Testing a local energy checked on a grid for a quadratic-plus-sextic potential in three dimensions

(a) A particle in three dimensions has H = −∇² + V with V = 2r⁶ − 9r² (ħ²/2m = 1). E₀ is its lowest energy. The ground state has no node, so work among radial states. Here ∇²ψ = ψ″ + 2ψ′/r, with weight r². Let C be the least value of Hξ/ξ at r = 1/2, 1 and 2, where ξ > 0 has −ξ′/ξ = 3r³/2 − r/2. Prove or refute the claim E₀ ≥ C.
(b) As in (a), with V = 9r⁶ − 9r² and −ξ′/ξ = 5r³/2 + r.

Bounds are rounded outwards (lower ones down, upper ones up). Gaps and percentages come from the rounded numbers as printed.

(a) The local energy is 2r⁶ − 9r² + (15r²/2 − 3/2) − (9r⁶/4 − 3r⁴/2 + r²/4) = −r⁶/4 + 3r⁴/2 − 7r²/4 − 3/2, with the values
  r = 1/2: −1/256 + 3/32 − 7/16 − 3/2 = −473/256
  r = 1: −1/4 + 3/2 − 7/4 − 3/2 = −2
  r = 2: −16 + 24 − 7 − 3/2 = −1/2
so C = −2. But at r = 4 it is −1024 + 384 − 28 − 3/2 = −1339/2, which is lower, so Barta's inequality with ξ does not give C.

For real W(r), integrating ‖ψ′ + Wψ‖² by parts gives H = A†A + U, with A = d/dr + W and U = V + div W − W², where div W = W′ + 2W/r (it is enough to treat ψ that vanish near r = 0). As A†A ≥ 0, E₀ ≥ inf U, and a number lies under U if the difference can be written with no negative term. With W = kr³ + br² + ar, U = (2 − k²)r⁶ − 2bkr⁵ − (2ak + b²)r⁴ − 2abr³ + (−a² + 5k − 9)r² + 4br + 3a, and inf U is largest near a = −0.618, b = 0.357 and k = 1.36. For W = 27r³/20 + 7r²/20 − 5r/8,
  div W = 27r²/4 + 7r/5 − 15/8 and W² = 729r⁶/400 + 189r⁵/200 − 313r⁴/200 − 7r³/16 + 25r²/64
  U = 71r⁶/400 − 189r⁵/200 + 313r⁴/200 + 7r³/16 − 169r²/64 + 7r/5 − 15/8
  U + 19/10 = (r − 1)²[(r − 5/2)²(71r²/400 + 117r/500 + 1/250) + 127r³/2000 + 2113r²/8000] + 19r²/1600 + 3r/400 ≥ 0
so E₀ ≥ −19/10 = −1.9. That exceeds C, so the claim is true here.

Upper bound. The mean energy of any trial state is at least E₀. The state ψ = e^(−ar²/2) has ⟨rⁿ⁺²⟩/⟨rⁿ⟩ = (n + 3)/(2a), and kinetic energy 3a/2. So ⟨H⟩ = 3a/2 + 105/(4a³) − 27/(2a), which has a minimum near a = 2.01, and a = 2 gives E₀ ≤ 3 + 105/32 − 27/4 = −15/32 < −0.46.

A more flexible state does better. Take ψ = (1 + 3r²)φ with φ = e^(−3r²/2), so that ψ′/φ = 3r − 9r³. Averaging over the normalized φ², ⟨rⁿ⁺²⟩/⟨rⁿ⟩ = (n + 3)/6, so ⟨r²⟩ = 1/2, ⟨r⁴⟩ = 5/12, ⟨r⁶⟩ = 35/72, ⟨r⁸⟩ = 35/48 and ⟨r¹⁰⟩ = 385/288. Then
  norm = ⟨9r⁴ + 6r² + 1⟩ = 15/4 + 3 + 1 = 31/4
  kinetic = ⟨81r⁶ − 54r⁴ + 9r²⟩ = 315/8 − 45/2 + 9/2 = 171/8
  potential = ⟨18r¹⁰ + 12r⁸ − 79r⁶ − 54r⁴ − 9r²⟩ = 385/16 + 35/4 − 2765/72 − 45/2 − 9/2 = −4693/144
and E₀ ≤ (171/8 − 4693/144)/(31/4) = −1615/1116 < −1.44.

So −1.90 ≤ E₀ ≤ −1.44, a gap of 8.3% of the zero-point energy (5.56). Numerically (uncertified) E₀ ≈ −1.791. On the same scale the lower bound misses it by 2.0%, and the upper bounds −0.46 and −1.44 by 24% and 6.3%. C = −2 lies below the numerical E₀ by 3.8% of that scale.

(b) The local energy is 9r⁶ − 9r² + (25r²/2 + 3) − (25r⁶/4 + 5r⁴ + r²) = 11r⁶/4 − 5r⁴ + 5r²/2 + 3, with the values
  r = 1/2: 11/256 − 5/16 + 5/8 + 3 = 859/256
  r = 1: 11/4 − 5 + 5/2 + 3 = 13/4
  r = 2: 176 − 80 + 10 + 3 = 109
so C = 13/4 = 3.25. But as r → 0 it tends to 3, which is lower, so Barta's inequality with ξ does not give C.

With W = kr³ + br² + ar, U = (9 − k²)r⁶ − 2bkr⁵ − (2ak + b²)r⁴ − 2abr³ + (−a² + 5k − 9)r² + 4br + 3a, and inf U is largest near a = 1.27, b = −0.720 and k = 3.00. For W = 3r³ − 11r²/16 + 5r/4,
  div W = 15r² − 11r/4 + 15/4 and W² = 9r⁶ − 33r⁵/8 + 2041r⁴/256 − 55r³/32 + 25r²/16
  U = 33r⁵/8 − 2041r⁴/256 + 55r³/32 + 71r²/16 − 11r/4 + 15/4
  U − 33/10 = (r − 1)²[(r − 1/3)²(33r/8 + 3839/2304) + (49/36)(r − 37/84)²] + r²/128 + 1/1280 ≥ 0
so E₀ ≥ 33/10 = 3.3. That exceeds C, so the claim is true here.

Upper bound. The state ψ = e^(−ar²/2) has ⟨rⁿ⁺²⟩/⟨rⁿ⟩ = (n + 3)/(2a), and kinetic energy 3a/2. So ⟨H⟩ = 3a/2 + 945/(8a³) − 27/(2a), which has a minimum near a = 3.39, and a = 3 gives E₀ ≤ 9/2 + 35/8 − 9/2 = 35/8 = 4.375.

A more flexible state does better. Take ψ = (1 + 7r²/2)φ with φ = e^(−21r²/8), so that ψ′/φ = 7r/4 − 147r³/8. Averaging over the normalized φ², ⟨rⁿ⁺²⟩/⟨rⁿ⟩ = 2(n + 3)/21, so ⟨r²⟩ = 2/7, ⟨r⁴⟩ = 20/147, ⟨r⁶⟩ = 40/441, ⟨r⁸⟩ = 80/1029 and ⟨r¹⁰⟩ = 1760/21609. Then
  norm = ⟨49r⁴/4 + 7r² + 1⟩ = 5/3 + 2 + 1 = 14/3
  kinetic = ⟨21609r⁶/64 − 1029r⁴/16 + 49r²/16⟩ = 245/8 − 35/4 + 7/8 = 91/4
  potential = ⟨441r¹⁰/4 + 63r⁸ − 405r⁶/4 − 63r⁴ − 9r²⟩ = 440/49 + 240/49 − 450/49 − 60/7 − 18/7 = −316/49
and E₀ ≤ (91/4 − 316/49)/(14/3) = 9585/2744 < 3.494.

So 3.300 ≤ E₀ ≤ 3.494, a gap of 2.8% of the zero-point energy (6.82). Numerically (uncertified) E₀ ≈ 3.3524. On the same scale the lower bound misses it by 0.77%, and the upper bounds 4.375 and 3.494 by 15% and 2.1%. C = 3.25 lies below the numerical E₀ by 1.5% of that scale.